A Landau-level droplet of seven spin-polarized fermions at L = 41 with V₁ repulsion: bounds from smaller clusters

Seven spin-polarized fermions in the plane are restricted to one Landau level, with orbitals of angular momentum 0, 1, 2, … and total angular momentum L = 41, which leaves 364 states. A pair of relative angular momentum m (odd) has the energy V_m = 1 at m = 1 and 0 beyond. Bound the least interaction energy E.

Bounds are rounded outwards (lower ones down, upper ones up). Gaps come from the printed numbers.

The energy is Σ V_m n_m, where n_m ≥ 0 is the mean number of pairs with that m, so conditions on the n_m bound it from below. The m of the 21 pairs sum to 7/2 times the part of L that isn't in the centre of mass, so Σ m n_m ≤ 7·41/2 = 143.5, a mean m ≤ 41/6. That allows n₃ = 21, so it gives only E ≥ 0.

The guiding-centre structure factor at wave number √x is a mean square. Averaged over directions, that says S(x) = 3.5 exp(x/2) + Σ n_m L_m(x) ≥ 0, with Laguerre's L_m. With the first term rounded up, that optimum has S(1) ≈ 5.78 + 21·(−0.667) ≈ −8.2. Imposing it at 19 points up to x = 5 moves the optimum to n₃ ≈ 9.13, n₅ ≈ 4.77 and n₁₃ ≈ 7.10, and gains nothing.

Clusters give another bound. Let e_k(M) be the least energy of k particles with angular momentum M. Any k of the seven have the same energy per pair as the whole, and a mean internal M ≤ 41(k − 1)/6, so the lower convex hull of e_k over all M ≤ 41 bounds that energy. Only M near the mean are listed, but the hull also takes in the others, bounded by diagonalization or by the hull for k − 1.
k = 3, mean M ≤ 41/3: the bound on e₃(9) is already 0, so there is no gain.
k = 4, mean M ≤ 41/2: the bound on e₄(18) is already 0, so there is no gain.
k = 5, mean M ≤ 82/3: for M = 23 to 32, e₅ ≥ 0.9918, 0.9918, 0.4191, 0.4191, 0.4191, 0.4191, 0.4191, 0, 0, 0. The hull rests on M = 25 and 30, so E ≥ (21/10)·[(8/15)·0.4191 + (7/15)·0] ≥ 0.46.
k = 6, mean M ≤ 205/6: for M = 30 to 39, e₆ ≥ 1.5481, 1.5481, 1.5481, 1.2347, 1.2347, 0.8329, 0.8329, 0.8329, 0.8329, 0.4146. The hull rests on M = 30 and 35, so E ≥ (21/15)·[(1/6)·1.5481 + (5/6)·0.8329] ≥ 1.33.

From above, the best single configuration, in the orbitals 0, 1, 6, 7, 8, 9, 10, has n₁, n₃, …, n₁₅ ≈ 3.43, 4.61, 3.70, 2.82, 1.34, 1.01, 1.37, 1.46 and, from all its unrounded n_m, E ≤ 3.44. Diagonalization gives 2.27, 6.13, 3.53, 2.02, 1.64, 1.62, 1.41, 1.06 and E ≤ 2.28.
bound | largest matrix | E ≥ | gap/2.28 | time
pairs | 1 | 0.00 | 100% | –
pairs and S(x) | 1 | 0.00 | 100% | 10 ms
k = 3 | 27 | 0.00 | 100% | 10 ms
k = 4 | 94 | 0.00 | 100% | 20 ms
k = 5 | 255 | 0.46 | 80% | 50 ms
k = 6 | 709 | 1.33 | 42% | 0.3 s

For L = 38 to 43, the best of these methods, rerun at each L, put E in [1.83, 3.05], [1.66, 2.40], [1.49, 2.40], [1.33, 2.28], [1.16, 2.28], [1.04, 2.17].